The anatomy of a DQG certificate for GeBr₂, (14e, 10o)

The model geometry is C2v, with these bond lengths in Å: each Ge–Br 2.35. Angle: Br1–Ge–Br2 101°. H is the Coulomb Hamiltonian of 14 electrons in the 10 natural orbitals of a ¹A₁ CASSCF/cc-pVDZ solution, with 44 inner orbitals (18 a₁, 5 a₂, 7 b₁, 14 b₂) kept full. This finite model is defined by its integrals in double precision, and its lower bounds say nothing about the continuum.

Orbitals (C2v labels; main atomic weights):
1 (a₁): nonbonding; Br 4p 96%
2 (b₂): nonbonding; Br 4p 98%
3 (a₂): nonbonding π; Br 4p 99%
4 (b₁): π(Ge–Br); Br 4p 87%, Ge 4p 13%
5 (a₁): σ(Ge–Br); Br 4p 62%, Ge 4s 27%
6 (b₂): σ(Ge–Br); Br 4p 78%, Ge 4p 20%
7 (a₁): on Ge; Ge 4s 60%, Ge 4p 28%
8 (b₁): π*(Ge–Br); Ge 4p 84%, Br 4p 12%
9 (a₁): σ*(Ge–Br); Ge 4p 53%, Br 4p 28%
10 (b₂): σ*(Ge–Br); Ge 4p 66%, Br 4p 23%

The determinant Φ with occupations |2222222000⟩ lies at −7220.1963 hartree. E is H's lowest singlet eigenvalue, in millihartree (mEh) from there, and −E will be called the correlation energy. Which spin and symmetry blocks of the D, Q and G conditions carry the lower bound, and which squares hold its slack?

Energy bounds are rounded outwards (lower ones down, upper ones up). The gaps and percentages that follow come from the printed numbers, except the channels' shares in Φ and Ψ, which are rounded to add up to 100%.

⟨H⟩ is linear in the one- and two-electron density matrices (the moments), so its minimum under conditions that every state obeys is a lower bound, here certified in interval arithmetic. The minimizing moments are called the optimum. With annihilators a, occupations n = a†a and their total N, ⟨B†B⟩ ≥ 0 for any linear combination B of monomials aa (D), a†a† (Q) or a†a (G). For aaa (T1) or a†aa (T2), the three-electron terms cancel in ⟨B†B + BB†⟩ ≥ 0. T2′ is ⟨B†B + CC†⟩ ≥ 0, where C is of type a†aa and B adds single annihilators to it. The moments are spin-invariant, and obey the sum rules ⟨X(N − 14)⟩ = ⟨XS_z⟩ = 0 for X = 1 or a†a. So the 14 electrons form 28 singlet and 63 triplet pairs, and the 6 holes 6 and 9. The singlet operators are P(p,q) = (a_p↑a_q↓ + a_q↑a_p↓)/√2, P(p,p) = a_p↑a_p↓ and C(p,q) = (a†_p↑a_q↑ + a†_p↓a_q↓)/√2, and the triplets are represented by R(p,q) = a_p↑a_q↑ and M(p,q) = a†_p↑a_q↓. Each condition thus splits into a singlet and a triplet channel, which are matrices with a row for each operator.

Full CI (1,294 ¹A₁ functions) gives a state Ψ with the leading weights |2222222000⟩ 0.941, |2222220200⟩ 0.020, |2222112011⟩ 0.0042, |2222220002⟩ 0.0034, |2221212101⟩ 0.0029, |2222022020⟩ 0.0028 and occupations 1.998, 1.997, 1.994, 1.990, 1.982, 1.977, 1.940, 0.061, 0.031, 0.030. Ψ proves E ≤ −48.8353 and is numerically exact, so a lower bound's gap to that is its own slack. DQG gives E ≥ −54.15 in 0.4 s, a gap of 5.3147 mEh, or 11% of the correlation energy.

The multipliers found write H − L = Σ w B†B, with L the bound and w ≥ 0 in mEh, up to the sum rules and the spin average. So in Φ the squares add up to −L = 54.15 mEh. These are the largest, with the leading terms of each normalized B (all such details are uncertified).
block | terms of B that annihilate Φ | its other terms | w | ⟨B†B⟩ in Φ | product
Q singlet A₁ | 0.76 P†(7,7) + 0.54 P†(5,7) + 0.23 P†(5,5) + … | 0.15 P†(8,8) + 0.08 P†(10,10) + 0.04 P†(9,9) | 591 | 0.029 | 17.1
G singlet A₁ | 0.55 C(5,9) + 0.54 C(6,10) − 0.30 C(4,8) + … | −0.22 C(7,7) + 0.09 C(2,2) + 0.09 C(3,3) + 0.08 C(10,6) + 0.08 C(9,5) + … | 638 | 0.023 | 14.7
G singlet B₂ | 0.53 C(6,9) − 0.32 C(7,10) + 0.28 C(5,10) + … | 0.06 C(9,6) − 0.06 C(8,3) − 0.05 C(10,7) + 0.03 C(10,5) + 0.03 C(10,1) + … | 617 | 0.012 | 7.40
D singlet A₁ | 0.70 P(10,10) + 0.65 P(9,9) + 0.21 P(8,8) + … | 0.10 P(7,7) + 0.08 P(5,5) + 0.06 P(6,6) + 0.02 P(5,7) + 0.02 P(3,3) + … | 106 | 0.022 | 2.33
That is 77% of the sum.

In Ψ they add up to the gap, and the bound would be exact if every B annihilated Ψ. These are the largest there.
block | terms of B that annihilate Φ | its other terms | w | ⟨B†B⟩ in Ψ | product
Q singlet A₁ | 0.76 P†(7,7) + 0.54 P†(5,7) + 0.23 P†(5,5) + … | 0.15 P†(8,8) + 0.08 P†(10,10) + 0.04 P†(9,9) | 591 | 0.00095 | 0.561
G singlet A₁ | 0.71 C(5,9) + 0.42 C(7,9) + 0.22 C(5,7) + … | 0.21 C(7,7) − 0.13 C(6,6) − 0.11 C(5,5) − 0.05 C(2,2) + 0.04 C(9,5) + … | 194 | 0.0027 | 0.524
G triplet A₁ | 0.63 M(7,7) + 0.60 M(5,7) + 0.24 M(7,5) + … | −0.01 M(10,6) + … | 545 | 0.00069 | 0.376
G singlet A₁ | 0.55 C(5,9) + 0.54 C(6,10) − 0.30 C(4,8) + … | −0.22 C(7,7) + 0.09 C(2,2) + 0.09 C(3,3) + 0.08 C(10,6) + 0.08 C(9,5) + … | 638 | 0.00052 | 0.332
That is 34% of the sum.

Each channel's share of those two sums, over all its squares before rounding, and the bound without it:
channel | rows | in Φ | in Ψ | E ≥ without it | factor on the gap
D singlet | 55 | 5% | 5% | −55.16 | ×1.19
D triplet | 45 | < 1% | < 1% | −54.15 | ×1.00
Q singlet | 55 | 43% | 22% | −70.3 | ×4.04
Q triplet | 45 | 3% | 10% | −58.85 | ×1.88
G singlet | 100 | 45% | 42% | −133.1 | ×15.9
G triplet | 100 | 4% | 21% | −61.18 | ×2.32

Without the G singlet, the optimum violates G, for example on orbitals 4 [π(Ge–Br)], 6 [σ(Ge–Br)], 8 [π*(Ge–Br)] and 10 [σ*(Ge–Br)]. Take B₁ = a†₈↑a₄↑, B₂ = a†₆↑a₁₀↑ and B₃ = a†₆↓a₁₀↓.
rounded mean of | Ψ | optimum
B₁†B₁ = n₄↑(1−n₈↑) = n₄↑ − n₄↑n₈↑ | 0.969 | 0.878
B₂†B₂ = (1−n₆↑)n₁₀↑ = n₁₀↑ − n₆↑n₁₀↑ | 0.007 | 0.028
B₃†B₃ = (1−n₆↓)n₁₀↓ = n₁₀↓ − n₆↓n₁₀↓ | 0.007 | 0.028
B₁†B₂ = a†₄↑a₈↑a†₆↑a₁₀↑ = a†₄↑a†₆↑a₁₀↑a₈↑ | 0.024 | 0.150
B₁†B₃ = a†₄↑a₈↑a†₆↓a₁₀↓ = a†₄↑a†₆↓a₁₀↓a₈↑ | 0.028 | 0.155
B₂†B₃ = a†₁₀↑a₆↑a†₆↓a₁₀↓ = −a†₆↓a†₁₀↑a₁₀↓a₆↑ | 0.002 | 0.000
For B = B₁ − 3B₂ − 3B₃, the last column gives ⟨B†B⟩ = 0.878 + 9×0.028 + 9×0.028 − 6×0.150 − 6×0.155 + 18×0.000 = −0.448, against 0.819 in Ψ.

Without the Q singlet, the optimum violates Q, for example on orbitals 3 [nonbonding π] and 4 [π(Ge–Br)]. Take B₁ = a†₄↑a†₄↓ and B₂ = a†₃↑a†₃↓.
rounded mean of | Ψ | optimum
B₁†B₁ = (1−n₄↑)(1−n₄↓) = 1 − n₄↑ − n₄↓ + n₄↑n₄↓ | 0.001 | 0.001
B₂†B₂ = (1−n₃↑)(1−n₃↓) = 1 − n₃↑ − n₃↓ + n₃↑n₃↓ | 0.000 | −0.002
B₁†B₂ = a₄↓a₄↑a†₃↑a†₃↓ = a†₃↑a†₃↓a₄↓a₄↑ | 0.001 | −0.008
The last column's −0.002 for B₂ is already impossible, and the cross term makes it worse. For B = B₁ + B₂, ⟨B†B⟩ = 0.001 − 0.002 − 2×0.008 = −0.017, against 0.003 in Ψ.

Without the G triplet, the optimum violates G, for example on orbitals 5 [σ(Ge–Br)] and 7 [on Ge]. Take B₁ = a†₅↑a₇↓ and B₂ = a†₇↑a₇↓.
rounded mean of | Ψ | optimum
B₁†B₁ = (1−n₅↑)n₇↓ = n₇↓ − n₅↑n₇↓ | 0.008 | 0.005
B₂†B₂ = (1−n₇↑)n₇↓ = n₇↓ − n₇↑n₇↓ | 0.004 | −0.002
B₁†B₂ = −n₇↓a†₇↑a₅↑ | −0.004 | −0.011
The last column's −0.002 for B₂ is already impossible, and the cross term makes it worse. For B = B₁ + B₂, ⟨B†B⟩ = 0.005 − 0.002 − 2×0.011 = −0.019, against 0.004 in Ψ.

Without the Q triplet, the optimum violates Q, for example on orbitals 1, 2 [nonbonding], 3 [nonbonding π] and 4 [π(Ge–Br)]. Take B₁ = a†₁↑a†₄↑ and B₂ = a†₂↑a†₃↑.
rounded mean of | Ψ | optimum
B₁†B₁ = (1−n₁↑)(1−n₄↑) = 1 − n₁↑ − n₄↑ + n₁↑n₄↑ | 0.0000 | 0.0008
B₂†B₂ = (1−n₂↑)(1−n₃↑) = 1 − n₂↑ − n₃↑ + n₂↑n₃↑ | 0.0001 | −0.0008
B₁†B₂ = a₄↑a₁↑a†₂↑a†₃↑ = a†₂↑a†₃↑a₄↑a₁↑ | 0.0000 | 0.0025
The last column's −0.0008 for B₂ is already impossible, and the cross term makes it worse. For B = B₁ − B₂, ⟨B†B⟩ = 0.0008 − 0.0008 − 2×0.0025 = −0.0050, against 0.0001 in Ψ.

Without the D singlet, the optimum violates D, for example on orbitals 7 [on Ge], 8 [π*(Ge–Br)] and 10 [σ*(Ge–Br)]. Take B₁ = a₇↓a₇↑, B₂ = a₈↓a₈↑ and B₃ = a₁₀↓a₁₀↑.
rounded mean of | Ψ | optimum
B₁†B₁ = n₇↑n₇↓ | 0.965 | 0.960
B₂†B₂ = n₈↑n₈↓ | 0.024 | 0.033
B₃†B₃ = n₁₀↑n₁₀↓ | 0.007 | 0.008
B₁†B₂ = a†₇↑a†₇↓a₈↓a₈↑ | −0.141 | −0.162
B₁†B₃ = a†₇↑a†₇↓a₁₀↓a₁₀↑ | −0.058 | −0.070
B₂†B₃ = a†₈↑a†₈↓a₁₀↓a₁₀↑ | 0.009 | −0.003
For B = B₁ + 4B₂ + 4B₃, the last column gives ⟨B†B⟩ = 0.960 + 16×0.033 + 16×0.008 − 8×0.162 − 8×0.070 − 32×0.003 = −0.336, against 0.157 in Ψ.

Dropping a single symmetry block of G gives these lower bounds, and factors on the gap.
symmetry | rows | singlet | triplet
A₁ | 30 | −119.1 (×13.2) | −60.15 (×2.13)
A₂ | 20 | −54.45 (×1.06) | −54.20 (×1.01)
B₁ | 22 | −54.63 (×1.09) | −54.24 (×1.02)
B₂ | 28 | −84.1 (×6.64) | −54.72 (×1.11)

Adding three-index channels to DQG, one at a time:
added | rows | E ≥ | gap closed | seconds
T1 doublet | 330 | −52.08 | 39% | 0.9
T1 quartet | 120 | −53.84 | 5.8% | 0.5
T2′ doublet | 1010 | −48.9717 | 97% | 6.6
T2′ quartet | 450 | −51.14 | 57% | 1.2
all four | 1910 | −48.9717 | 97% | 8.7